From density inequalities to an energy bound: Sr³³⁺

Sr³³⁺ (boron-like strontium) has 5 electrons and a fixed nucleus, with H = Σᵢ(−½∇ᵢ² − 38/rᵢ) + W (continuum, nonrelativistic, atomic units), where W sums 1/rᵢⱼ over 10 pairs. A state with density ρ has kinetic energy T ≥ K∫ρ^(5/3) with K = 2.235 (Lieb–Thirring, with Frank, Hundertmark, Jex and Nam's constant), and ⟨W⟩ ≥ D(ρ) − C∫ρ^(4/3) with C = 1.68 (Lieb–Oxford), where D is the Hartree energy. Use them to bound Sr³³⁺'s lowest energy E.

Bounds are rounded outwards (lower ones down, upper ones up). Gaps and percentages come from the printed numbers.

The Hartree–Fock determinant 1s² 2s² 2p ²P° gives E ≤ −1898.5. It has T = 1898.5 against K∫ρ^(5/3) = 1294.7, and a repulsion 35.3 below its Hartree energy against the allowance C∫ρ^(4/3) = 70.7 (ρ spherically averaged). So Lieb–Thirring gives away 603.8, or 32% of T, and Lieb–Oxford 35.4.

Without W, Lieb–Thirring gives E ≥ −1.471 × 38² × 5^(1/3) ≥ −3633, where the exact shells give −38²(2/2 + 3/8) ≥ −1985.5. To keep W, use D(ρ) ≥ ∫Vρ − D(σ), which drops D(ρ − σ) ≥ 0. Here σ is a sum of Gaussians of charges q and radii a, with the potential V = Σq erf(r/a)/r. Then E ≥ 5μ − D(σ) + ∫min[Kρ^(5/3) − Cρ^(4/3) − (38/r − V + μ)ρ], minimized over ρ at each point. With (q, a) = (0.07, 0.0024), (0.42, 0.011), (1.33, 0.033), (3.2, 0.071) and μ = −200, E ≥ −3546. That is still 1560.5 below the bare shells.

Instead, apply Lieb–Thirring only to a share ε of T, just to tame the concave term, and keep the rest exact. As f(ρ) = εKρ^(5/3) − Cρ^(4/3) ≥ −C²ρ/(4εK), that costs about εT + 5C²/(4εK) = 1898.5ε + 1.58/ε, which suggests ε ≈ 0.029. The full bound is best at ε = 0.028, which leaves 5 electrons in h = −0.486∇² − 38/r + V − C²/(0.112K), a shift of about 11.3. Then (q, a) = (0.35, 0.015), (1.39, 0.032), (3.24, 0.13) gives D(σ) ≤ 122.83 (the unrounded sum of self-energies near 3.26, 24.1, 32.2 and cross terms near 15.5, 9.78, 38.0) and, per electron, the lower bounds 1s² −681.57, 2s² −163.78, 2p −159.90, so E ≥ −1850.60 − 122.83 ≥ −1973.5.

A better line under f is a tangent to its convex envelope g, taken at the local value of σ: f(ρ) ≥ g(σ) + g′(σ)(ρ − σ). For ε = 0.036, g = f above ρ = (C/(2εK))³ = 1138, where the determinant has about 1.5 electrons. Now h = −0.482∇² − 38/r + V + g′(σ), with (q, a) = (0.22, 0.013), (1.48, 0.03), (3.3, 0.13). The tables give its terms at a few radii (adding V's parts as rounded), and then its filled levels beside the unscreened ones.

r | σ | V | g′(σ)
0.02 | 8260 | 10.7 + 48.4 + 28.4 = 87.5 | 9.52
0.05 | 845 | 4.4 + 29.1 + 27.3 = 60.8 | −8.77
0.1 | 149 | 2.2 + 14.8 + 23.9 = 40.9 | −8.77
0.2 | 25.3 | 1.1 + 7.4 + 16.0 = 24.5 | −8.77

subshell | electrons | −38²/(1.928n²) | determinant's orbital energy | level ≥
1s | 2 | −749 | −676 | −675.05
2s | 2 | −187 | −155 | −161.59
2p | 1 | −187 | −152 | −158.56

With D(σ) ≤ 122.85 (the unrounded sum of self-energies near 1.49, 29.1, 33.4 and cross terms near 11.2, 6.27, 41.3) and ∫[σg′(σ) − g(σ)] ≤ 12.55, E ≥ −1831.84 − 122.85 − 12.55 ≥ −1967.3. Other shares, with σ refitted, give:

ε | constant shift: E ≥ | tangent: E ≥ | gain
0.009 | −2055.7 | −2055.7 | none
0.02 | −1980.4 | −1979.7 | 0.7
0.07 | −2026.2 | −1980.3 | 45.9
0.1 | −2086.2 | −1999.1 | 87.1

Evaluating each step in the determinant splits the gap (uncertified):

step | constant, ε = 0.028 | tangent, ε = 0.036
Lieb–Oxford | 35.40 | 35.40
Lieb–Thirring on εT | 16.91 | 21.74
replacing f by a line | 21.96 | 10.99
D(ρ − σ) | 0.03 | 0.02
the rest (orbital relaxation, mesh and rounding) | 0.70 | 0.65

The pointwise, constant and tangent bounds miss the determinant by 87%, 4.0% and 3.6% of its energy. In the last, Lieb–Oxford causes 51% of the gap. The bound −1967.3 closes 21% of the bare shells' gap. Onsager's smearing, which needs no share of T, gives the best bound, E ≥ −1923.8. The pointwise, constant and tangent bounds took 0.7, 1 and 3 seconds, but the constant one started from the σ of Onsager's bound, which took 2.